He₂³⁺ at a bond length of 2, lowest πu state: a short moment bootstrap, with its complete proof

An electron moves around two fixed nuclei on the z axis: A, of charge 2, at z = −1, and B, of charge 2, at z = 1. Its distances are a from A and b from B. E is the lowest level with angular momentum 1 about the z axis. In atomic units, without the constant Coulomb energy between A and B,
  H = −∇²/2 + V, with V = −2/a − 2/b.
A large variational calculation gives a computed E, which guides the searches but is not used in the proofs. The task is to bound E from both sides without a basis set, by a proof that can be checked by hand.

Use the prolate spheroidal coordinates λ = (a + b)/2 and μ = (a − b)/2, and let p = λ² − μ², so that λ ≥ 1, −1 ≤ μ ≤ 1 and V = −4λ/p. The lowest state is unique and has no nodes beyond those that its symmetry forces, so it is χ times a function of λ and μ that is even in μ, where χ = x + iy. As ∇²χ = 0, ∇²(χf) = χΔf, where Δf = ∇²f + 2∇χ·∇f/χ. Then
  |∇λ|² = (λ² − 1)/p, |∇μ|² = (1 − μ²)/p, ∇λ·∇μ = 0, Δλ = 4λ/p, Δμ = −4μ/p.

Let ψ be the lowest state, ⟨X⟩ the mean of X with weight |ψ|², and g = ∇ ln(ψ/χ). For any function f, ⟨f(H − E)⟩ = 0, which after integrating by parts reads
  ⟨f|g|²/2 + f(V − E) − Δf/4⟩ = 0.
For any vector field Y, integrating by parts gives
  ⟨Y·g + div Y/2⟩ = 0,
where div includes the weight |χ|², so that div(h∇v) = ∇h·∇v + hΔv. Here Y and ∇f must stay bounded near the charges, have no jumps, and grow at most like a power, so that no boundary term is left. The bootstrap keeps a few of these identities, forgets that they come from a wave function, and allows any probability distribution of the configuration and of g that satisfies them. The bound is the lowest energy of any allowed distribution. An identity that this distribution already satisfies can't improve it alone. One that it violates may not either, if other distributions tie with it. To prove a bound, add the identities with multipliers, so that f and Y become sums. Completing the square in g gives
  ⟨f(V − E) − Δf/4 + div Y/2 − |Y|²/(2f)⟩ ≤ 0, provided that f ≥ 0.
So if the function in these brackets is nowhere negative with E₀ in place of E, then (E − E₀)⟨f⟩ ≥ 0, and E ≥ E₀. “Proved” means that this was verified rigorously for all configurations by Bernstein subdivision. Proved bounds are rounded outwards, the window comes from the printed bounds, and its percentage is rounded up. Limits are for ε → 0⁺, and a vanishing probability can still add to a mean that is large there. The distributions are rounded, so they meet even the kept identities only to within about 3% of their terms.

Each round scans a list of 15 simple identities for single additions, taking each f with its matching Y. It also looks for groups, by adding all the identities up to some degree and, if they gain, dropping the least useful in turn. It sets aside additions that gain too little, are numerically doubtful, or would make more than 7 identities in all. Of the rest it keeps the one with the largest estimate of ln(old gap/new gap)/(n + 1), even if another has a better bound. Here n is the number of identities added, and the gap is to the computed E. Any other additions shown are picked afterwards, and only if their bounds are worse and don't nearly tie. The tests on the distributions also come afterwards, and play no part in the choice.

Start with (1) and (2):
  (1) f = 1: ⟨|g|²⟩/2 − 4⟨λ/p⟩ − E = 0.
  (2) Y = ∇λ: ⟨∇λ·g⟩ + 2⟨λ/p⟩ = 0.
With f = 1 and Y = 2∇λ, E ≥ −2 is proved.
The allowed distribution with the lowest energy is about this one (computed), which no wave function has:
  probability 1 at λ = 3, μ = 1 (on the axis, 2.0 from B), with g = −2∇λ
  probability 1.3ε at λ = 1 + ε, μ = 1 (at B), with g = −2∇λ

Round 1. Some of the candidate identities, tested on this distribution with E = −2:
  (3) Y = μ∇μ: ⟨μ∇μ·g⟩ + ⟨1/p⟩/2 − 5⟨μ²/p⟩/2 = 0.
    Here the left side is 0 + 0.39 − 1.94 ≈ −1.55.
  (4) Y = μ³∇μ: ⟨μ³∇μ·g⟩ + 3⟨μ²/p⟩/2 − 7⟨μ⁴/p⟩/2 = 0.
    Here the left side is 0 + 1.16 − 2.71 ≈ −1.55.
  (5) Y = μ²∇λ: ⟨μ²∇λ·g⟩ + 2⟨λμ²/p⟩ = 0.
    Here the left side is −2.00 + 2.05 ≈ 0.05.
  (6) Y = λμ∇μ: ⟨λμ∇μ·g⟩ + ⟨λ/p⟩/2 − 5⟨λμ²/p⟩/2 = 0.
    Here the left side is 0 + 0.51 − 2.56 ≈ −2.05.
  (7) f = λ: ⟨λ|g|²⟩/2 − ⟨λ/p⟩ − 4⟨λ²/p⟩ − E⟨λ⟩ = 0.
    Here the left side is 6.00 − 1.03 − 7.10 + 6.00 ≈ 3.87.
  (8) Y = λ∇λ: ⟨λ∇λ·g⟩ + 5⟨λ²/p⟩/2 − ⟨1/p⟩/2 = 0.
    Here the left side is −6.00 + 4.44 − 0.39 ≈ −1.95.
Adding identities to those kept so far would give (computed):
  (3): E ≥ −1.43
  (4): E ≥ −1.54
  (5): no gain (meaning under about 1% of what is left to gain)
  (6): E ≥ −1.46
  (7) and (8): no gain
Keep (3). The optimum is near f = 1 and Y = 1.53∇λ − 0.609μ∇μ. To more digits, its bound is −1.429.
The search goes on, and adds identities in two more rounds. A short proof is then sought for each round in turn, from the last back, and this is the latest round that gives one. The best bound proved along the way, by Bernstein subdivision, is E ≥ −1.4085, with f = 1 − 0.019λ + 0.006λ² and Y = (1.3513 + 0.1λ − 0.009λ²)∇λ − 0.59μ∇μ.

For a short proof, settle for E₀ = −1.43. Try larger and larger scales for the multipliers, rounding them to whole numbers one at a time and optimizing the rest again. The shortest proof found has f = 15 and Y = 23∇λ − 9μ∇μ. Then
  Δf = 0
  div Y = −(9 − 92λ − 45μ²)/p
  |Y|² = 529(λ² − 1)/p + 81μ²(1 − μ²)/p
  U = f(V − E₀) − Δf/4 + div Y/2 = −0.05(90 + 280λ − 429p − 450μ²)/p
No term of f is negative, so it remains to show that 2fU ≥ |Y|². Multiply by D = 10(λ² − μ²), which is positive:
  2DU = −90 − 280λ + 429λ² + 21μ²
  D|Y|² = −5290 + 5290λ² + 810μ² − 810μ⁴
  N = D(2fU − |Y|²) = 3940 − 4200λ + 1145λ² − 495μ² + 810μ⁴
N/(Df²) is lowest near λ = 1.8, μ = 0.55, so try simple squares, including some that are small there, along with factors that can't be negative in any configuration, and choose among them by linear programming:
  N = 38(9 − 5λ)² + 195(2 − λ)² + 60(1 − 3μ²)² + 5(2 − 7μ²)² + 2 + 5μ² + 25μ⁴
In the final forms, every term is a product of squares and of factors that are nonnegative in the allowed ranges, so N ≥ 0 everywhere, and E ≥ −1.43.

For an upper bound, try ψ = χP exp(−S), with S = αλ and P a polynomial. With the parameters optimized (computed), a constant polynomial gives −1.3966.
For one more term in it, seven candidates are tried. The best, and a few of those that do clearly worse, would give:
  λ³: −1.3969
  μ²: −1.4030
  μ⁴: −1.4014
Keep μ².

Take S = 17λ/11 and P = 3 + μ². By the variational principle E ≤ ⟨WP² + |∇P|²/2⟩/⟨P²⟩, where ⟨X⟩ is now the mean of X with weight |χ|² exp(−2S). Here
  W = V + ΔS/2 − |∇S|²/2 = (289 − 220λ − 289λ²)/(242p)
  P² = 9 + 6μ² + μ⁴
  |∇P|²/2 = 2(μ² − μ⁴)/p
The volume element times |χ|² is proportional to (1 − μ²)(λ² − 1)(λ² − μ²), with μ from 0 to 1 and λ from 1 to ∞. Every integrand is then a polynomial times exp(−kλ), and the integrals Aₙ of λⁿ exp(−kλ) obey Aₙ = A₀ + nAₙ₋₁/k. This gives ⟨1/p⟩ ≈ 0.3296, ⟨λ/p⟩ ≈ 0.5690, ⟨λ²/p⟩ ≈ 1.066, ⟨μ²/p⟩ ≈ 0.06592, ⟨λμ²/p⟩ ≈ 0.1138, ⟨μ²⟩ ≈ 0.1849, ⟨λ²μ²/p⟩ ≈ 0.2132, ⟨μ⁴/p⟩ ≈ 0.02825, ⟨λμ⁴/p⟩ ≈ 0.04877, ⟨μ⁴⟩ ≈ 0.07567 and ⟨λ²μ⁴/p⟩ ≈ 0.09136.
With the exact means, ⟨P²⟩ ≈ 10.1853 and ⟨WP² + |∇P|²/2⟩ ≈ −14.2892, which proves E ≤ −1.4029.

Together, −1.43 ≤ E ≤ −1.4029, a window of 0.0271. The continuum for this symmetry starts at 0, so the state is bound, and the window is at most 2.0% of its binding energy.